Ground-state bootstrap of two coupled Kerr oscillators and one linear mode

Bosonic modes a, b and c have, with no cut-off on the number of quanta,
  H = a†²a² + b†²b² + 4c†c − (a†b + b†a) − (a†c + c†a).
Bound its lowest eigenvalue E₀ on both sides.

Bounds, including derived ones, are rounded outwards (lower ones down, upper ones up). Widths, growth factors and percentages come from the printed numbers, and keep two significant digits.

H conserves a†a + b†b + c†c. Means are taken in a ground state, averaged over all phase rotations that fix H and complex conjugation, so they are real. The equations of motion are
  [a, H] = 2a†a² − b − c
  [b, H] = 2b†b² − a
  [c, H] = −a + 4c
Stationarity, ⟨[O, H]⟩ = 0, gives
  O = a†b: −2⟨a†b†a²⟩ + 2⟨b†²ab⟩ − ⟨a†a⟩ + ⟨b†b⟩ + ⟨c†b⟩ = 0
  O = c†a: 2⟨a†c†a²⟩ + ⟨a†a⟩ − 4⟨c†a⟩ − ⟨c†b⟩ − ⟨c†c⟩ = 0
No operator lowers the ground energy, so ⟨O†[H, O]⟩ ≥ 0:
  O = a: −2⟨a†²a²⟩ + ⟨b†a⟩ + ⟨c†a⟩ ≥ 0
  O = a†: 2⟨a†²a²⟩ + 4⟨a†a⟩ − ⟨b†a⟩ − ⟨c†a⟩ ≥ 0
  O = b: −2⟨b†²b²⟩ + ⟨b†a⟩ ≥ 0
  O = b†: 2⟨b†²b²⟩ − ⟨b†a⟩ + 4⟨b†b⟩ ≥ 0
  O = a†a: ⟨b†a⟩ + ⟨c†a⟩ ≥ 0
  O = a†b: 2⟨a†²b†a²b⟩ − 2⟨a†b†²ab²⟩ + ⟨a†b†a²⟩ + 4⟨a†b†ab⟩ − ⟨b†²ab⟩ − ⟨b†c†ab⟩ − 2⟨b†²b²⟩ + ⟨b†a⟩ ≥ 0

For a short certificate, H equals −1.55 + Σ v†Gv, where the positive pivots of G's Gaussian elimination show that it is a sum of squares:
  v = (b†b, b†a, a†b, a†a, 1), G = [0.777, −0.24, 0.443, −0.3495, −0.521; −0.24, 0.238, −0.169, 0.441, −0.28; 0.443, −0.169, 0.265, −0.272, −0.208; −0.3495, 0.441, −0.272, 0.846, −0.668; −0.521, −0.28, −0.208, −0.668, 1.55], pivots ≈ 0.78, 0.16, 0.0061, 0.0030, 0.0098
    v†Gv = 0.846a†²a² + 0.169(a†²ab + a†b†a²) − 0.169(a†²b² + b†²a²) − 0.196a†b†ab + 0.203(a†b†b² + b†²ab) + 0.777b†²b² − 0.252a†a − (a†b + b†a) + 1.55
  v = (c, a), G = [4, −1; −1, 0.252], pivots ≈ 4.0, 0.0020
    v†Gv = 0.252a†a − (a†c + c†a) + 4c†c
  v = (b², ab, a²), G = [0.223, −0.203, 0.169; −0.203, 0.196, −0.169; 0.169, −0.169, 0.154], pivots ≈ 0.22, 0.011, 0.0054
    v†Gv = 0.154a†²a² − 0.169(a†²ab + a†b†a²) + 0.169(a†²b² + b†²a²) + 0.196a†b†ab − 0.203(a†b†b² + b†²ab) + 0.223b†²b²
So E₀ ≥ −1.55. With squares only, the optimum has ⟨(a†a + b†b − 1)(a†a + b†b − 2)⟩ = −0.051, which no whole number of quanta allows. Imposing the sign of such products, near the mean numbers that diagonalization gives for the Kerr modes and their total, closes 2.1% of its distance from the best upper bound found below.

By themselves, squares O†O with O above weight 2 add nothing, since their leading terms can't cancel. They count in the rows that impose both ⟨O†O⟩ ≥ 0 and ⟨O†[H, O]⟩ ≥ 0, which do not use the products. The weights are 1 for a and b and 2 for c. The table has the least and greatest ⟨H⟩ that the constraints allow, for all O up to a weight, from exactly checked semidefinite duals. The width between them is relative to 0.829, the best upper bound's gain over the best coherent state, whose energy is about −0.637.

constraints | free moments | lower | upper | width | seconds
squares only | 12 | −1.5329 | none | — | 0.05
squares and such products | 12 | −1.5315 | none | — | 0.06
both, weight 2 | 18 | −1.528 | −0.243 | 1.6 | 0.1
both, weight 3 | 45 | −1.4656727 | −1.202 | 0.32 | 0.4
both, weight 4 | 88 | −1.465671537 | −1.465671536 | 1.2×10⁻⁹ | 3

A trial state with 18 oscillator states a mode gives E₀ ≤ −1.465671536. With constraints left out at weight 3, each bound's distance from the opposite end of the best interval, [−1.465671537, −1.465671536], grows by the factor in brackets:

restriction | lower | upper
O above weight 2 only annihilates | −1.527 (×53000) | −0.243 (×4.6)
O above weight 2 has at most one creation operator | −1.4656727 (×1.0) | −0.335 (×4.3)
no O above weight 2 mixes modes | −1.523 (×49000) | −0.446 (×3.9)
⟨O†[H, O]⟩ ≥ 0 only to weight 2, stationarity kept | −1.480 (×12000) | −0.293 (×4.4)
⟨O†O⟩ only to weight 2 | −1.519 (×46000) | −1.123 (×1.3)

With ⟨H⟩ at most the trial state's energy, the constraints bound other means, beside uncertified values.

mean of | certified at weight 3 | an optimum with squares only
a†a | [1.00996, 1.01002] | 0.98
b†b | [0.93848, 0.93854] | 0.88
c†c | [0.05147, 0.05149] | 0.061
a†²a² | [0.30981, 0.30987] | 0.25
a†b + b†a | [1.75332, 1.75340] | 1.72
a†b†ab | [0.68061, 0.68071] | 0.62

The best coherent state, rounded to a = 0.8, b = 0.7 and c = 0.2, gives E₀ ≤ −0.630. On the Fock states |0, 1, 1⟩, |0, 2, 0⟩, |1, 0, 1⟩, |1, 1, 0⟩, |2, 0, 0⟩,
  H = [4, 0, −1, −1, 0; 0, 2, 0, −√2, 0; −1, 0, 4, 0, −√2; −1, −√2, 0, 0, −√2; 0, 0, −√2, −√2, 2],
and the vector (0.21, 0.41, 0.16, 1, 0.47) gives E₀ ≤ −1.4616. The ratio ⟨a†²a²⟩/⟨a†a⟩² is in [0.3036, 0.3038], so the number distribution is narrower than Poisson's. The covariance of a†a and b†b is negative, in [−0.26734, −0.26711].